Landau levels with both Rashba and Dresselhaus coupling

An electron in the continuum plane has H = ½π² + 0.4(σ_xπ_y − σ_yπ_x) + 0.3(σ_xπ_x − σ_yπ_y), with π = p + ½(−y, x) for a field B = 1, Pauli matrices σ and ħ = m = e = 1. With n the Landau index, the parity (−1)ⁿσ_z is conserved. Enclose E, the lowest Landau level of parity −1.

Bounds, including intermediate ones, are rounded outwards (lower ones down, upper ones up). Relative gaps and percentages come from the printed numbers.

The state (n, σ_z) has energy (n + ½). The Rashba term joins (n, ↑) to (n + 1, ↓), with the squared element 2·1·0.4²(n + 1) = 0.32(n + 1). The Dresselhaus term joins (n, ↓) to (n + 1, ↑), with 0.18(n + 1). The sector is a chain with energies aᵢ and bonds bᵢ from i to i + 1:
i | n, spin | aᵢ | bᵢ²
0 | 0, ↓ | 0.5 | 0.18
1 | 1, ↑ | 1.5 | 0.64
2 | 2, ↓ | 2.5 | 0.54
3 | 3, ↑ | 3.5 | 1.28
4 | 4, ↓ | 4.5 | 0.9
5 | 5, ↑ | 5.5 | 1.92
6 | 6, ↓ | 6.5 | 1.26
7 | 7, ↑ | 7.5 | 2.56

Completing the square on the lowering operator leaves 0.5 − 0.32 = 0.18 for ↑ and 0.5 − 0.18 = 0.32 for ↓, so H ≥ 0.18.

Cutting the chain gives upper bounds. For lower bounds, Cauchy–Schwarz trades each bond b of the tail for shifts −w and −b²/w of its two sites. If the tail then stays above ε, there are at most as many levels below ε as negative pivots dᵢ = aᵢ − ε − bᵢ²/dᵢ₊₁.

Keep 3 sites, with w alternating between 0.19 and 0.32 from b₂ on. Site 3 becomes 3.5 − 0.32 − 0.54/0.19 ≥ 0.3378, and site 4 becomes 4.5 − 0.19 − 1.28/0.32 ≥ 0.3100. Every two sites these rise by 0.11 and 0. At ε = 0.2967:
  d₂ = 2.2033 − 0.19 ≈ 2.0133
  d₁ = 1.2033 − 0.64/2.0133 ≈ 0.885414
  d₀ = 0.2033 − 0.18/0.885414 ≈ 0.0000053
With no negative pivots, E ≥ 0.2967. The plain cut at ε = 0.3017 has
  d₂ = 2.1983
  d₁ = 1.1983 − 0.64/2.1983 ≈ 0.90717
  d₀ = 0.1983 − 0.18/0.90717 ≈ −0.00012
With one negative pivot, E ≤ 0.3017.

Keep 6 sites, with w alternating between 0.32 and 0.19 from b₅ on. Site 6 becomes 6.5 − 0.19 − 1.92/0.32 ≥ 0.3100000, and site 7 becomes 7.5 − 0.32 − 1.26/0.19 ≥ 0.5484210. Every two sites these rise by 0 and 0.11. At ε = 0.2967844:
  d₅ = 5.2032156 − 0.32 ≈ 4.883216
  d₄ = 4.2032156 − 0.9/4.883216 ≈ 4.0189108
  d₃ = 3.2032156 − 1.28/4.0189108 ≈ 2.88472135
  d₂ = 2.2032156 − 0.54/2.88472135 ≈ 2.016022476
  d₁ = 1.2032156 − 0.64/2.016022476 ≈ 0.885758822
  d₀ = 0.2032156 − 0.18/0.885758822 ≈ 0.000000012
With no negative pivots, E ≥ 0.2967844. The plain cut at ε = 0.2967861 has
  d₅ = 5.2032139
  d₄ = 4.2032139 − 0.9/5.2032139 ≈ 4.03024388
  d₃ = 3.2032139 − 1.28/4.03024388 ≈ 2.88561525
  d₂ = 2.2032139 − 0.54/2.88561525 ≈ 2.016078765
  d₁ = 1.2032139 − 0.64/2.016078765 ≈ 0.885765985
  d₀ = 0.2032139 − 0.18/0.885765985 ≈ −0.000000045
With one negative pivot, E ≤ 0.2967861.

In exact arithmetic, with gaps relative to the cyclotron energy 1:
sites | first w | lower | upper | relative gap | seconds
1 | 0.21 | 0.28 | 0.51 | 0.23 | 0.03
2 | 0.32 | 0.296 | 0.345 | 0.049 | 0.04
3 | 0.19 | 0.2967 | 0.3017 | 0.0050 | 0.04
4 | 0.32 | 0.29678 | 0.29731 | 5.3e-4 | 0.03
5 | 0.19 | 0.296783 | 0.296811 | 2.8e-5 | 0.03
6 | 0.32 | 0.2967844 | 0.2967861 | 1.7e-6 | 0.04
8 | 0.32 | 0.2967844152 | 0.2967844176 | 2.4e-9 | 0.03

The eigenstate's weights on sites 0 to 5 are about 0.7886, 0.1809, 0.0285, 0.0018, 1.5e-4 and 5.5e-6 (uncertified). The unrounded weights of all sites give ⟨σ_z⟩ ≈ −0.634. Second-order perturbation theory from site 0 gives 0.5 − 0.18/1 ≈ 0.3200, which is above the best upper bound by 2.3% of 1.

The first three levels of each parity:
parity | level | lower | upper
+1 | 1 | 0.21098 | 0.21099
+1 | 2 | 1.33636 | 1.33637
+1 | 3 | 2.18253 | 2.18254
−1 | 1 | 0.29678 | 0.29679
−1 | 2 | 1.16431 | 1.16432
−1 | 3 | 2.31222 | 2.31223
The ground level has parity +1, and the first gap lies between 0.08579 and 0.08581.